One proton and four neutrons in the 0d5/2 shell with a delta force: bounds on the lowest I = 5/2, T = 3/2 level

One proton and four neutrons occupy one j = 5/2 orbit, a finite basis of 12 states, as in the simplest model of ²¹F on a ¹⁶O core. In MeV,
H = −2 n₀ − 2.17 n₁ − 0.46 n₂ − 1.22 n₃ − 0.19 n₄ − 1.9 n₅,
where n_J counts the pairs of angular momentum J = 0, …, 5 (isospin 1 for even J, 0 for odd). The pair energies are those of an attractive contact force whose spin-triplet strength is 2 times its singlet strength, scaled and rounded. Bound E, the lowest of the two levels with total spin I = 5/2 and isospin T = 3/2.

Bounds are rounded outwards (lower ones down, upper ones up), and the certificate's collected terms down. Gaps and percentages come from the printed numbers.

⟨H⟩ depends only on the mean n_J ≥ 0, so minimizing it under any conditions that every state obeys bounds E from below. There are 5·4/2 = 10 pairs, so E ≥ 10·(−2.17) = −21.7. Written as a sum over pairs, T² fixes Y = n₀ + n₂ + n₄ at T(T + 1)/2 + 3·5·3/8 = 15/2. Likewise I² fixes X = 2 n₁ + 6 n₂ + 12 n₃ + 20 n₄ + 30 n₅ at I(I + 1) + 5·3·j(j + 1) = 35/4 + 525/4 = 140. These sum rules give −13.87, at n₀ = 17/4, n₄ = 13/4 and n₅ = 5/2.

The square of the rank-k multipole operator (k = 2, …, 5) can't be negative. Recoupled into pairs, it is G_k = 5 + 2 Σ R_k(J) n_J ≥ 0, with R_k(J) = −6(−1)^J{5/2 5/2 J; 5/2 5/2 k} (a 6j symbol). The isovector one (k ≥ 1) is G′_k = 15 + 2 (Σ_(J even) − 3 Σ_(J odd)) R_k(J) n_J ≥ 0. The SO(5) quasi-spin Casimir gives n₀ = [(5 − v)(13 − v)/4 + t(t + 1) − 15/4]/6 at seniority v and reduced isospin t. State counting allows (v, t) = (1, 1/2) and (3, 1/2), with n₀ = 3/2 and 1/3, so 1/3 ≤ n₀ ≤ 3/2.

Of these 11 inequalities the minimum violates four. Each step imposes the violated one that raises the bound most. Bounds come from the unrounded minima.
1. Imposing n₀ ≤ 3/2 gives E ≥ −9.96, at n₀ = 3/2, n₂ = 55/14, n₄ = 29/14 and n₅ = 5/2. In its place, G₃ (which was −5.8) would give −11.54, G₅ (which was −3.6) would give −11.89 and G′₁ (which was −3.3) would give −13.29.
2. G₅ = 5 − (462 n₀ − 330 n₁ + 165 n₂ − 55 n₃ + 11 n₄ − n₅)/231 is −59/66 there. Imposing G₅ ≥ 0 gives E ≥ −9.87, at n₀ = 3/2, n₁ ≈ 0.324, n₂ ≈ 3.28, n₄ ≈ 2.72 and n₅ = 198/91. In its place, G′₁ (which was −3.3) would give −9.89.
Now all 11 hold. For a certificate, subtract the conditions with rounded multipliers, collect terms, and give all 10 pairs the lowest coefficient:
H ≥ H − 1.326 (3/2 − n₀) − 0.09791 G₅ − 1.861 (Y − 15/2) − 0.01462 (X − 140)
≥ 13.5257 − 2.3392 n₀ − 2.3392 n₁ − 2.3388 n₂ − 1.4188 n₃ − 2.3388 n₄ − 2.3391 n₅
≥ 13.5257 − 10·2.3392 ≥ −9.87.
Leaving out one group at a time, the linear program falls to −10.53 without seniority and to −9.89 without the odd-rank G_k, and can spare the G′_k or the even-rank G_k.

Trial states in this sector bound E from above. The one of seniority 1, with n_J ≈ 1.50, 0.36, 2.14, 0.83, 3.86, 1.31, gives E ≤ −8.99. One of greatest G₂, with n_J ≈ 1.27, 0.61, 2.59, 0.35, 3.64, 1.54, gives E ≤ −9.09. The best I = 5/2, T = 3/2 vector in 9 determinants (7 ms), with n_J ≈ 1.41, 0.51, 2.39, 0.50, 3.70, 1.48, gives E ≤ −9.16. The best vector's excess of 0.71 MeV over −9.87 comes from the certificate's terms (multiplier times value in the unrounded state), led by 0.9204·0.504 for n₃ (65%), 1.326·0.0908 for (3/2 − n₀) (17%) and 0.09791·1.16 for G₅ (16%). The other 2% is rounding and smaller terms.

For O of the form a†a†a† (T1) or a†a†a (T2), the three-body terms of O†O + OO† ≥ 0 cancel, which leaves 25 matrix conditions on the n_J, of size ≤ 6. Step 2 violates seven, above all T2 at rank 7/2 and isospin 1/2. That one implies −85 n₀ + 247 n₁ − 23 n₂ + 178 n₃ + 37 n₄ − 55 n₅ ≥ 0, where step 2 has −142, and this cut alone gives −9.78. With all 25, a minimum (uncertified) has n_J ≈ 1.50, 0.66, 2.57, 0.02, 3.43, 1.81.
conditions | E ≥ | gap | time
sum rules | −13.87 | 251% | <1 ms
linear program | −9.87 | 38% | 2 ms
+ T1 | −9.83 | 36% | 20 ms
+ T2 | −9.75 | 31% | 40 ms
Gaps to the upper bound are shares of the 1.88 MeV of binding below −7.28, the mean energy of all T = 3/2 states. So −9.75 ≤ E ≤ −9.16 MeV, with the lower bound from the T2 row, whose own certificate isn't printed.

Nearby spins have these numbers of levels, two lower bounds and upper bound.
I | levels | linear program | + T1, T2 | E ≤
1/2 | 1 | −8.26 | −7.82 | −7.51
3/2 | 2 | −9.02 | −8.90 | −7.66
5/2 | 2 | −9.87 | −9.75 | −9.16
7/2 | 2 | −8.11 | −7.82 | −7.35
9/2 | 2 | −8.67 | −8.56 | −8.13
11/2 | 1 | −7.77 | −7.59 | −7.17
13/2 | 1 | −7.52 | −7.26 | −6.80
The lowest T = 3/2 level lies at or below −9.16. Run on all 7 possible spins, the linear program proves that it has I = 5/2, the least bound among the rest being −9.02 at I = 3/2.